Is there a gap in a qutrit chain with the moves 02 ↔ 20 and 12 ↔ 21?

Each site of an infinite chain has the states |0⟩, |1⟩, |2⟩, and H = Σhᵢ, where hᵢ acts on 2 consecutive sites as 2P₁ + 3P₂ + P₃, with orthogonal projectors on
P₁: 3|02⟩ − |20⟩
P₂: |12⟩ − 2|21⟩
P₃: |01⟩
Bound Δ, the infimum of the positive spectrum over all finite defects and domain walls between zero-energy states.

All bounds are rounded outwards (lower ones down, upper ones up). The percentage after “at least” comes from the printed bounds, and is rounded down.

The moves conserve the counts N(1) and N(2). Up to period 3, the repeating patterns on which no term acts are 0, 1 and 2.

Upper bounds. H maps a finite defect in such patterns only to other shapes and positions of it, and any positive level among these is at least Δ (z is the Bloch phase per step, tried at ±1). A search of hundreds of defects for low levels gave these examples:
- …000 2 000… only hops, in steps of 1. On it 5H = 10 − 3z − 3z⁻¹. At z = 1 this is 4/5.
- …111 2 111… only hops, in steps of 1. On it 5H = 15 − 6z − 6z⁻¹. At z = 1 this is 3/5.

On 3 sites, h₁+h₂ splits the strings on which it acts into connected classes:
001 (and 3 more with this spectrum): 1
002 020 200 (and 1 more with this spectrum): [[9,−3,0], [−3,10,−3], [0,−3,1]]/5, eigenvalues 0, 7/5, 13/5
012 021 201: [[8,−6,0], [−6,21,−3], [0,−3,6]]/5, characteristic polynomial 25x³ − 175x² + 297x − 144, eigenvalues 0.905, 1.34, 4.76
102 120 210: [[9,−3,0], [−3,4,−6], [0,−6,12]]/5, characteristic polynomial x(25x² − 125x + 147), eigenvalues 0, (25 − √37)/10, (25 + √37)/10
112 121 211 (and 1 more with this spectrum): [[3,−6,0], [−6,15,−6], [0,−6,12]]/5, eigenvalues 0, 9/5, 21/5

Lower bounds. Let εₘ be the least nonzero level of m consecutive terms with open ends. Terms more than 1 apart commute, so their products are ≥ 0, and ‖h‖ ≤ 3. Squaring the block and adding its translates, as Knabe did, then gives Δ ≥ (mεₘ − 3)/(m − 1). Gosset and Mozgunov's weights j(m + 1 − j) on the terms give (ε₇ − 1/4) at m = 7. A semidefinite program also finds a γ for which H² − γH splits into positive m-term pieces and positive distant products, so Δ ≥ γ.
m | largest matrix | εₘ ≥ | in the class of | Knabe | Gosset–Mozgunov | unknowns in the program | γ | seconds
2 | 3 | 0.9053 | 012 | none | none | 3 | 0.599999 | 0.04
3 | 6 | 0.8624 | 0122 | none | none | – | not run | 0.02
4 | 10 | 0.8394 | 01222 | 0.1192 | 0.285 | – | not run | 0.04
5 | 20 | 0.8258 | 012222 | 0.282 | 0.434 | – | not run | 0.1
6 | 35 | 0.8169 | 0122222 | 0.380 | 0.513 | – | not run | 0.2
7 | 70 | 0.7826 | 11111112 | 0.413 | 0.5326 | – | not run | 0.6

A short certificate, checked exactly, is M = {h₁,h₂} + ΣᵢΣ_P aᵢ(P) g(P) Pᵢ ≥ 0, where h = Σg(P) P:
projector | g | a₁, a₂ | g − Σa
P₁ | 2 | 1/2, 9/10 | 3/5
P₂ | 3 | 6/5, 6/5 | 3/5
P₃ | 1 | 1/3, 1/15 | 3/5
The anticommutators have total weight 1 at distance 1, as in H², and farther terms commute and have products ≥ 0. So the translates of M add up to at most H² − (3/5)H, and Δ ≥ 3/5. On each class of connected states on which a term acts, M is
001 (and 1 more with this spectrum): 1/15
002 020 200 (and 1 more with this spectrum): [[81,−81,18], [−81,90,−21], [18,−21,5]]/50, characteristic polynomial x(2500x² − 8800x + 819), eigenvalues 0, (88 − 5√277)/50, (88 + 5√277)/50
010 (and 1 more with this spectrum): 1/3
012 021 201: [[338,−720,108], [−720,1863,−351], [108,−351,85]]/150, eigenvalues 0.0293, 0.462, 14.7
102 120 210: [[81,−45,36], [−45,57,−84], [36,−84,144]]/50, characteristic polynomial x(625x² − 3525x + 3528), eigenvalues 0, 1.30, 4.34
112 121 211 (and 1 more with this spectrum): [[18,−54,36], [−54,162,−108], [36,−108,72]]/25, eigenvalues 0 (×2), 252/25

The certificate meets the last defect's level, so Δ = 3/5 exactly. The level ε₇ exceeds Δ by at least 30%.